Bose–Hubbard model on the triangular lattice at filling 1

Each site of the infinite triangular lattice holds any number of bosons, n = b†b. A site has 6 neighbours.
H = −Σ_⟨ij⟩ K_ij + Σ u_i, with K_ij = b_i†b_j + h.c. and u = 4n(n − 1).
Bound e, the lowest energy per site at mean density ⟨n⟩ = 1.

Bounds and percentage ranges are rounded outwards (lower ends down, upper ends up). Gaps and other percentages come from the printed numbers.

Anderson's bound writes H as a sum of overlapping cluster Hamiltonians h, each at least its lowest level. Single bonds need no chemical potential here. Each h conserves N = Σ n, so small N can be diagonalized (levels at or near the minimum are rounded down, to certified floors). For the tail of large N, h is bounded by a sum of one-site floors, since ±K_ij ≤ n_i + n_j.
A bond has h = −K₁₂ + (1/6)(u₁ + u₂). On |1, 1⟩, |2, 0⟩ (symmetrized) it is [0, −2; −2, 4/3]. For N = 0…3 the lowest levels are 0, −1, −1.4416, −1.239. For whole n the floor is (2/3)n² − (5/3)n ≥ 0.6n − 28/15 on each end, so h ≥ 0.6N − 56/15, which is at least −1.3334 from N = 4 on. So e ≥ 3 × (−1.4416) ≥ −4.325.

For the star of bonds around a site, let h be 0.56u − 0.11n at the centre, plus the mean of 0.44u + 0.65n − 3K over its 6 neighbours. For N = 0…9 the lowest levels are 0, −1.23, −1.874, −2.325, −2.643, −2.848, −2.9491, −2.948, −2.844, −2.639, and none is below −2.332 from there to N = 14. For whole n the floor is 2.24n² − 5.35n ≥ 0.7n − 3.81 on the centre and (22/75)n² − 0.685n ≥ 0.7n − 479/300 on each of 6 tips, so h ≥ 0.7N − 13.39, which is at least −2.89 from N = 15 on. The stars add up to H with u replaced by u + 0.54n, so e ≥ −0.54 − 2.9491 ≥ −3.490.

Trial states bound e from above. The best Gutzwiller product of one-site states that was found has probabilities P(0), P(1), … ≈ 0.239, 0.545, 0.195, 0.020, 0.001, <0.001, … with |⟨b⟩| = 0.94. From its unrounded amplitudes, on-site energy 2.095 and hopping −5.3 give e ≤ −3.205. Products of clusters of 2 sites, holding 1/6 of the bonds, give −3.215. Those of 3 sites, holding 1/3 of the bonds, give −3.228. Those of 4 sites, holding 5/12 of the bonds, give −3.235.

In the table, a cluster's bonds first have equal weights within a class, each with its share of its ends. Then each u, n and bond gets its own weight. The chemical potential is optimized for every entry. Sectors up to the listed N are certified one by one, on symmetric states, which hold the lowest level by Perron–Frobenius. A star's rim is the bonds among its tips. Gaps from the reweighted bounds to −3.235 are relative to T = 5.30, the size of the hopping energy in the cluster product.
clusters | sites | N ≤ | states in the largest sector | e ≥ (equal) | e ≥ (reweighted) | gap | seconds
bonds | 2 | 24 | 13 | −4.325 | −4.325 | 21% | 0.05
triangles | 3 | 7 | 8 | −3.908 | −3.908 | 13% | 0.03
two triangles on one bond | 4 | 8 | 55 | −3.727 | −3.718 | 9.1% | 0.09
stars | 7 | 14 | 388 | −3.494 | −3.488 | 4.8% | 0.3
stars with their rims | 7 | 14 | 3513 | −3.522 | −3.488 | 4.8% | 0.9

Once averaged over the lattice's symmetries, a state has the same ⟨n⟩, ⟨u⟩ and ⟨K⟩ throughout each class, and reweighting exploits that. The optimum of the equally weighted stars with their rims has these uncertified averages:
part | averages | its best share of the class's u or K
α: 1 site of degree 6 | ⟨n⟩ = 1.00, ⟨u⟩ = 1.97 | 0.56
β: 6 sites of degree 3 | ⟨n⟩ = 1.00, ⟨u⟩ = 1.86 | 0.44
6 bonds α–β | ⟨K⟩ = 1.79 | 1.00
6 bonds β–β | ⟨K⟩ = 1.81 | <0.01
After reweighting, ⟨u⟩ = 1.92 on sites and ⟨K⟩ = 1.80 on bonds. Leaving the weights of n, of u or of the bonds unoptimized gives −3.491, −3.521 or −3.520. With all weights free, also making equivalent sites agree on every P(n) up to n = 4 adds nothing visible. At the reweighted optimum (−3.488) the 7-site cluster has N = 7, and P(n) ≈ 0.223, 0.570, 0.192, 0.015, <0.001, … on a site of degree 6, against 0.236, 0.549, 0.194, 0.020, 0.001, <0.001, … in the cluster product. Thus −3.488 ≤ e ≤ −3.235, and the Gutzwiller bound is too high by 0.56% to 5.4% of T.

With the hopping scaled by s, using reweighted stars with their rims:
s | e ≥ | Gutzwiller e ≤ | its largest |⟨b⟩|
1/4 | −0.169 | −0.008 | 0.37
1/2 | −0.979 | −0.759 | 0.83
3/4 | −2.171 | −1.917 | 0.91
5/4 | −4.863 | −4.555 | 0.96
3/2 | −6.270 | −5.943 | 0.97
2 | −9.141 | −8.782 | 0.98
As e is concave in s, the true hopping energy at s = 1 is at least (−9.141 + 3.235)/1 = −5.906 and at most (−3.235 + 0.979)/0.5 = −4.512.